A quantum dot of 22 unit cubes in three layers

Layer 1:
A B C D ·
E F G H I
J K L M ·

Layer 2:
N · · · ·
O P · · ·
Q R · · ·

Layer 3:
· · · · ·
S T · · ·
U V · · ·

Layers are stacked along z, with x to the right and y up the page. Bound the lowest eigenvalue λ of the continuum −∇² in the union of A to V, with ψ = 0 on its surface. Then bound the probabilities of some well-occupied cubes.

Bounds, including those on probabilities, are rounded outwards (lower ones down, upper ones up). Gaps and the probabilities' ranges come from the printed bounds.

Enlarging the dot lowers λ, so the enclosing 5×3×3 box gives λ ≥ π²(1/25 + 1/9 + 1/9) ≥ 2.588. The ball of the same volume 22, with a radius just under 1.7383, lies lower too (Faber–Krahn), so λ ≥ π²/1.7383² ≥ 3.266. Along a wall-to-wall chord of length ℓ, the kinetic energy is at least π²/ℓ² per unit probability. Summed over the axis-parallel chords through a point, 1/ℓ² is 1/25 + 1/9 + 1/9 = 59/225 in E and F; 1/16 + 1/9 + 1/9 = 41/144 in J and K; 1/16 + 1/9 + 1/4 = 61/144 in A; 1/9 + 1/9 + 1/4 = 17/36 in O and Q; 1/9 + 1/4 + 1/4 = 11/18 in P, R, S, T, U and V; 1/25 + 1/9 + 1 = 259/225 in G and H; and no less in B, C, D, I, L, M and N. So λ ≥ 59π²/225 ≥ 2.588.

A plane section, which costs at least its own lowest level (certified separately), can replace two of the chords. Each cube then pays for its section and for the chord normal to it.

normal | sections and their lower bounds | a cheapest cube | λ ≥
x | AEJNOQSU 2.72; BFKPRTV 3.47; CGL, DHM 10.96; I 19.73 | E: 2.72 + π²/25 | 3.11
y | EFGHIOPST, JKLMQRUV 3.47; ABCDN 9.31 | E: 3.47 + π²/9 | 4.56
z | ABCDEFGHIJKLM 1.67; NOPQR 4.69; STUV 4.93 | E: 1.67 + π²/9 | 2.76

The inscribed 2×2×3 box EFJKOPQRSTUV gives λ ≤ 11π²/18 ≤ 6.032. A better trial state mixes the normalized ground states of three boxes, each extended by zero: u₁ on EFJKOPQRSTUV (2×2×3, level 6.032), u₂ on ABCDEFGHJKLM (4×3×1, level 11.59) and u₃ on AEJNOQ (1×3×2, level 13.44). Where they overlap, (∫uᵢuⱼ, ∫∇uᵢ·∇uⱼ) is (0.174, 0.490) for u₁u₂; (0.394, 1.84) for u₁u₃; (0.144, 0.603) for u₂u₃. These are rounded to the safe side, and ψ = 20u₁ + 2u₂ + u₃ has ∫ψ² ≥ 435.256 and ∫|∇ψ|² ≤ 2587.812, so λ ≤ 5.946.

Hersch's method gives each shared face its own number p, and adds p∫ψ² over that face to the energy on one side and −p∫ψ² on the other, which changes nothing in total. Each cube then separates into intervals with these Robin coefficients at their ends (∞ at walls), and λ is at least the lowest cube's level. The table gives each interval's two coefficients and its ground state, with rounded constants and coordinates measured within the cube, and adds up the exact levels, each rounded down.

cube | x ends: ground state | y | z | level ≥
A | (∞, 0.7): sin(1.92x) | (−1.4, ∞): sinh(1.14(1−y)) | (∞, 0.3): sin(1.74z) | 3.68 − 1.31 + 3.03 = 5.40
B | (−0.7, 1.5): sinh(0.445(1−x) + 0.31) | (−2.1, ∞): sinh(2.03(1−y)) | (∞, ∞): sin(πz) | −0.20 − 4.12 + 9.86 = 5.54
C | (−1.5, 2.3): sinh(1.46(1−x) + 0.75) | (−1.6, ∞): sinh(1.43(1−y)) | (∞, ∞): sin(πz) | −2.15 − 2.04 + 9.86 = 5.67
D | (−2.3, ∞): sinh(2.25(1−x)) | (−0.7, ∞): sin(0.921(1−y)) | (∞, ∞): sin(πz) | −5.06 + 0.84 + 9.86 = 5.64
E | (∞, 0.1): sin(1.63x) | (0.2, 1.4): cos(1.09y − 0.18) | (∞, −0.4): sin(1.26z) | 2.66 + 1.18 + 1.59 = 5.43
F | (−0.1, 2.4): sin(1.06(1−x) + 0.42) | (0.2, 2.1): sin(1.21(1−y) + 0.52) | (∞, 0.2): sin(1.69z) | 1.12 + 1.46 + 2.85 = 5.43
G | (−2.4, 2.3): cosh(2.40(1−x) + 1.9) | (0.3, 1.6): cos(1.18y − 0.25) | (∞, ∞): sin(πz) | −5.77 + 1.39 + 9.86 = 5.48
H | (−2.3, 3.7): sinh(2.29(1−x) + 0.72) | (0.4, 0.7): cos(0.995y − 0.38) | (∞, ∞): sin(πz) | −5.24 + 0.99 + 9.86 = 5.61
I | (−3.7, ∞): sinh(3.70(1−x)) | (∞, ∞): sin(πy) | (∞, ∞): sin(πz) | −13.66 + 9.86 + 9.86 = 6.06
J | (∞, −0.1): sin(1.50x) | (∞, −0.2): sin(1.43y) | (∞, −0.6): sin(1.05z) | 2.26 + 2.05 + 1.10 = 5.41
K | (0.1, 2.5): sin(1.20(1−x) + 0.45) | (∞, −0.2): sin(1.43y) | (∞, −0.2): sin(1.43z) | 1.45 + 2.05 + 2.05 = 5.55
L | (−2.5, 2.4): cosh(2.50(1−x) + 1.9) | (∞, −0.3): sin(1.35y) | (∞, ∞): sin(πz) | −6.26 + 1.82 + 9.86 = 5.42
M | (−2.4, ∞): sinh(2.36(1−x)) | (∞, −0.4): sin(1.26y) | (∞, ∞): sin(πz) | −5.56 + 1.59 + 9.86 = 5.89
N | (∞, ∞): sin(πx) | (−2.5, ∞): sinh(2.46(1−y)) | (−0.3, ∞): sin(1.35(1−z)) | 9.86 − 6.08 + 1.82 = 5.60
O | (∞, 0.1): sin(1.63x) | (0.2, 2.5): sin(1.26(1−y) + 0.47) | (0.4, 1): cos(1.09z − 0.35) | 2.66 + 1.58 + 1.19 = 5.43
P | (−0.1, ∞): sin(1.50(1−x)) | (0.2, ∞): sin(1.69(1−y)) | (−0.2, 0.7): cos(0.555z + 0.35) | 2.26 + 2.85 + 0.30 = 5.41
Q | (∞, −0.1): sin(1.50x) | (∞, −0.2): sin(1.43y) | (0.6, 0.7): cos(1.08z − 0.51) | 2.26 + 2.05 + 1.16 = 5.47
R | (0.1, ∞): sin(1.63(1−x)) | (∞, −0.2): sin(1.43y) | (0.2, 0.7): cos(0.889z − 0.22) | 2.66 + 2.05 + 0.78 = 5.49
S | (∞, 0.1): sin(1.63x) | (0.2, ∞): sin(1.69(1−y)) | (−1, ∞): (1−z) | 2.66 + 2.85 = 5.51
T | (−0.1, ∞): sin(1.50(1−x)) | (0, ∞): cos(πy/2) | (−0.7, ∞): sin(0.921(1−z)) | 2.26 + 2.46 + 0.84 = 5.56
U | (∞, 0.1): sin(1.63x) | (∞, −0.2): sin(1.43y) | (−0.7, ∞): sin(0.921(1−z)) | 2.66 + 2.05 + 0.84 = 5.55
V | (−0.1, ∞): sin(1.50(1−x)) | (∞, 0): sin(πy/2) | (−0.7, ∞): sin(0.921(1−z)) | 2.26 + 2.46 + 0.84 = 5.56

Hence λ ≥ 5.40, set by A, which beats the planes' 4.56. Subdividing tightens this. Each row below uses the optimal p on its grid for the lower bound, and Rayleigh–Ritz with piecewise triquadratic functions for the upper one. Graded parts grow as 1:3:5 from both ends.

parts per side | numbers p | functions | lower | upper | gap/upper | time
1 | 36 | 77 | 5.48 | 5.79 | 5.4% | 20 ms
2 equal | 408 | 971 | 5.56 | 5.72 | 2.8% | 0.1 s
4 equal | 3744 | 9431 | 5.630 | 5.701 | 1.2% | 1.7 s
4 graded | 3744 | 9431 | 5.648 | 5.696 | 0.84% | 1.8 s
6 graded | 13176 | 33827 | 5.668 | 5.693 | 0.44% | 14 s

Add a potential ±v where the ground state has probability P. As a trial state it gives λ(±v) ≤ λ ± vP, so with λ ≤ 5.693, Hersch's lower bounds on λ(+v) and λ(−v) confine P.

place | v | λ(+v) ≥ | λ(−v) ≥ | proved range of P | best trial state
O | 2 | 5.942 | 5.269 | 12.4% to 21.2% | 16.5%
P | 2 | 5.916 | 5.315 | 11.1% to 18.9% | 14.8%
R | 2 | 5.875 | 5.357 | 9.1% to 16.8% | 13.0%